Band bottom of a base-centred orthorhombic array of antidots with space group Cmcm

A particle in the infinite continuum has H = −∇²/(4π²) + V. The cell is spanned by perpendicular vectors of lengths 1, 0.8 and 1.25, with the extra translation (1/2, 1/2, 0). With centres in fractional coordinates, V = 3 in cubes of side 0.4 (parallel to the axes) centred at (0, 0.4, 3/4) and (0, 0.6, 1/4); and V = 0 elsewhere. Bound its least energy E₀.

Bounds are rounded outwards (lower ones down, upper ones up), and each term in a sum's upper bound is rounded up. Percentage widths come from the printed numbers.

The cubes fill f = 4×0.4³ ≈ 0.2560 of the cell. So ⟨V⟩ ≈ 0.7680, its variance is σ² ≈ 1.7142, and 0 ≤ E₀ ≤ 0.768. Wave vectors are listed in the reciprocal basis, so exp(2πi G·r) is periodic for integers G = (h, j, l) with h + j even, and |G|² = h² + 1.5625j² + 0.64l². The ground state is periodic, and every wave but the constant has kinetic energy t = |G|² ≥ 0.64. Temple's bound fails, since 0.64 doesn't exceed ⟨V⟩. Capping all those t at 0.64 lowers H to 0.64 + V minus 0.64 times the projector on the constant. So E is a lower bound if 0.64 + V − E is positive, with harmonic mean at least 0.64. At E = 0.14 that mean is 1/(0.256/3.5 + 0.744/0.5) ≈ 0.6406.

The Fourier coefficients are V(G) = V f F S, where F is the product of sin x/x at x = π × side × each Cartesian component of G, and S is the mean of exp(−2πi G·r) over the centres. Let w sum |V(G)|² over a set of equivalent G, so that by Parseval the w total σ². Among the first shells, it vanishes for (0, 0, 1), (2, 0, 1) and (0, 0, 3). Off the constant, H ≥ t, so by the Schur complement any E below 0.64 with Σ w/(t − E) ≤ ⟨V⟩ − E is a lower bound. Try E = 0.262, with F and w calculated from unrounded values:

G | count | t | F | S | w | w/(t − 0.262) ≤
(0, 0, 2) | 2 | 2.56 | 0.450 | −1 | 0.2389 | 0.1040
(1, 1, 0) | 4 | 2.5625 | 0.482 | −0.809 | 0.3585 | 0.1559
(1, 1, 1) | 8 | 3.2025 | 0.405 | 0.588 | 0.2669 | 0.0908
(2, 0, 0) | 2 | 4 | 0.234 | 1 | 0.0645 | 0.0173
(1, 1, 2) | 8 | 5.1225 | 0.217 | 0.809 | 0.1452 | 0.0299

The remaining 0.6402, or 37% of σ², has t ≥ 6.25 and adds at most 0.1070. The total, 0.5049, is under ⟨V⟩ − E ≥ 0.5059, so E₀ ≥ 0.262, which beats 0.14.

Now keep all waves below t = Λ, and write [g] for a function's matrix in them. Schur's bound subtracts ([V²] − [V]²)/(Λ − E) from [V]. Capping the kinetic energy at Λ replaces [V] by [1/(Λ + V − E)]⁻¹ − Λ + E, since a positive g is at least [1/g]⁻¹. Either way, E is a lower bound if t plus that matrix has no eigenvalue below E.

waves | Λ | Ritz (upper) | Schur | capped | width/(⟨V⟩ − E₀) | time
1 | 0.640 | 0.77 | −0.61 | 0.14 | 235% | 4 ms
17 | 4 | 0.54 | 0.37 | 0.42 | 45% | 6 ms
43 | 8.32 | 0.518 | 0.454 | 0.468 | 19% | 8 ms
157 | 17.6 | 0.503 | 0.487 | 0.488 | 5.6% | 42 ms
399 | 33.3 | 0.5014 | 0.4943 | 0.4946 | 2.5% | 0.2 s
979 | 61.6 | 0.4997 | 0.4970 | 0.4971 | 0.97% | 2.1 s

So 0.4971 ≤ E₀ ≤ 0.4997. The table's percentages take ⟨V⟩ − E₀ as 0.2683. From 157 waves on, the width falls about as Λ^−1.4. The Ritz state has kinetic energy 0.18, and 11% of its weight in the cubes, which fill 26%.

Second-order perturbation theory has Σw/t ≈ 0.0933 + 0.1399 + 0.0833 + 0.0161 + 0.0283, plus at most 0.1025. Its energy, in [0.304, 0.408], is provably too low.

At other strengths:

V scaled by | ⟨V⟩ | capped, one wave | E₀ from 399 waves
−1 | −0.768 | −2.553 | [−1.286, −1.274]
0.25 | 0.192 | 0.094 | [0.1695, 0.1702]
1 | 0.768 | 0.140 | [0.4946, 0.5014]
4 | 3.072 | 0.157 | [0.949, 0.997]